Rydberg blockade on a triangulated polyhedron with 20 vertices, at detuning Δ = 3

Among 20 atoms, the blockaded pairs are the path 1–2–…–20, 1–4, 1–5, 1–7, 2–4, 2–7, 2–8, 2–17, 3–16, 3–17, 4–15, 4–16, 5–7, 5–10, 5–15, 6–9, 6–10, 7–9, 8–12, 8–17, 8–19, 9–11, 9–12, 10–14, 10–15, 11–14, 12–14, 12–19, 13–19, 13–20, 14–20, 15–20, 16–18, 16–20, 17–19, 18–20. No such pair may be doubly excited. In units of half the Rabi frequency, H = −Σ σˣᵢ − Δk on the allowed configurations, where k counts excited atoms and Δ = 3. Bound the lowest energy E₀.

Bounds, including those on Hψ/ψ, ⟨k⟩ and the cliques' levels, are rounded outwards (lower ones down, upper ones up). Widths come from the printed bounds.

Keeping the blockade only inside the cliques {1}, {2,8,17}, {3,4,16}, {5,6,7}, {9,11,12}, {10,14,15}, {13,19,20}, {18} enlarges the space, which can only lower the energy. Each clique is then a superatom whose drive grows as √size, with lowest level −(3 + √(9 + 4×3))/2 > −3.792 and −(3 + √(9 + 4×1))/2 > −3.303, so E₀ ≥ −6×3.792 − 2×3.303 = −29.358.

Off-diagonal elements are ≤ 0, so E₀ ≥ min Hψ/ψ for any ψ > 0 (Barta). The N(k) configurations with k excitations leave at most F(k) atoms free to be excited. Take ψ = 1.47ᵏ. Then Hψ/ψ (last column) is lowest for an excited set that leaves the most free:
k | N | such a set | its free atoms | F | −k/1.47 − 3k − 1.47F ≥
0 | 1 | {} | {1…20} | 20 | −29.4
1 | 20 | {1} | {3,6,8…20} | 15 | −25.74
2 | 136 | {1,3} | {6,8…15,18,19,20} | 12 | −25.01
3 | 378 | {1,3,6} | {8,11…15,18,19,20} | 9 | −24.28
4 | 422 | {1,3,6,8} | {11,13,14,15,18,20} | 6 | −23.55
5 | 182 | {1,3,6,8,11} | {13,15,18,20} | 4 | −24.29
6 | 42 | {1,3,6,8,11,13} | {15,18} | 2 | −25.03
7 | 8 | {1,3,6,8,11,13,15} | {18} | 1 | −27.24
8 | 1 | {1,3,6,8,11,13,15,18} | {} | 0 | −29.45
So this ψ gives E₀ ≥ −29.45. From above, ψ = 4.5ᵏ weights the rows by N×20.25ᵏ, mostly k = 5 (1.4%), k = 6 (6.7%), k = 7 (26.0%) and k = 8 (65.7%). The unrounded weights give ⟨k⟩ ≥ 7.555, so E₀ ≤ −(3 + 2/4.5)⟨k⟩ ≤ −26.02.

Now let ψ be any function of k. Barta gives E₀ ≥ −26.54 if every ratio r(k) = ψ(k+1)/ψ(k) has F(k)r(k) ≤ 26.54 − 3k − k/r(k−1). Rounding each down:
  r(0) = 26.54/20 → 1.327
  r(1) = (26.54 − 3 − 1/1.327)/15 → 1.519
  r(2) = (26.54 − 6 − 2/1.519)/12 → 1.601
  r(3) = (26.54 − 9 − 3/1.601)/9 → 1.74
  r(4) = (26.54 − 12 − 4/1.74)/6 → 2.04
  r(5) = (26.54 − 15 − 5/2.04)/4 → 2.272
  r(6) = (26.54 − 18 − 6/2.272)/2 → 2.949
  r(7) = (26.54 − 21 − 7/2.949)/1 → 3.166
and finally 26.54 − 24 − 8/3.166 ≈ 0.013 ≥ 0. This is a tridiagonal eigenproblem with squared off-diagonals (k+1)F(k) = 20, 30, 36, 36, 30, 24, 14, 8. Rayleigh's upper bound replaces F(k) by its mean (k+1)N(k+1)/N(k), giving 20, 2²×136/20 ≈ 27.2, 3²×378/136 ≈ 25.0, 4²×422/378 ≈ 17.9, 5²×182/422 ≈ 10.8, 6²×42/182 ≈ 8.31, 7²×8/42 ≈ 9.33, 8²×1/8 ≈ 8.00.

Or each excited atom brings its own factor:
atoms | neighbours | factor | true occupation ≈
1, 3, 6, 11, 13, 18 | 1: {2,4,5,7} | 2.44 | 0.92
2, 4, 5, 7, 9, 10, 12, 14, 16, 17, 19, 20 | 2: {1,3,4,7,8,17} | 0.65 | <0.0001
8, 15 | 8: {2,7,9,12,17,19} | 2.44 | 0.92
Of the 1190 configurations, none is worse than the first of these three:
  none excited, all free: −8×2.44 − 12×0.65 ≥ −27.320
  {1,3,6,8,11,13,15,18} excited, none free: −24 − 8/2.44 ≥ −27.279
  {2,5,9,14,16,19} excited, none free: −18 − 6/0.65 ≥ −27.231
So E₀ ≥ −27.320, against −29.45 with one factor.

Barta's and Rayleigh's bounds, each optimized separately, with parameters counted after symmetry and widths relative to the 2.423258 that driving provably gains below −24:
  ψ(k), from the two tridiagonal eigenvalues (8 parameters): [−26.5338, −26.0965], 18%
  a factor per excited atom (3 parameters): [−27.2789, −26.4232], 35%
  × a function of k (10 parameters): [−26.4444, −26.4232], 0.87%
  × a factor per free atom (13 parameters): [−26.42395, −26.42325], 0.029%
  × second-neighbour pair factors (19 parameters): [−26.423301, −26.423258], 0.0018%
  eigenvector (all 1190 configurations): [−26.423259, −26.423258]

Eigenvectors also give E₀ ≥ −24.6032 at Δ = 2.75 and −28.2651 at 3.25. By concavity in Δ, the ground state's ⟨k⟩ lies between 4(26.423258 − 24.6032) = 7.280232 and 4(28.2651 − 26.423258) = 7.367368. So a measurement finds the one maximum independent set with probability ≥ ⟨k⟩ − 7 ≥ 0.280232 (numerically 0.50).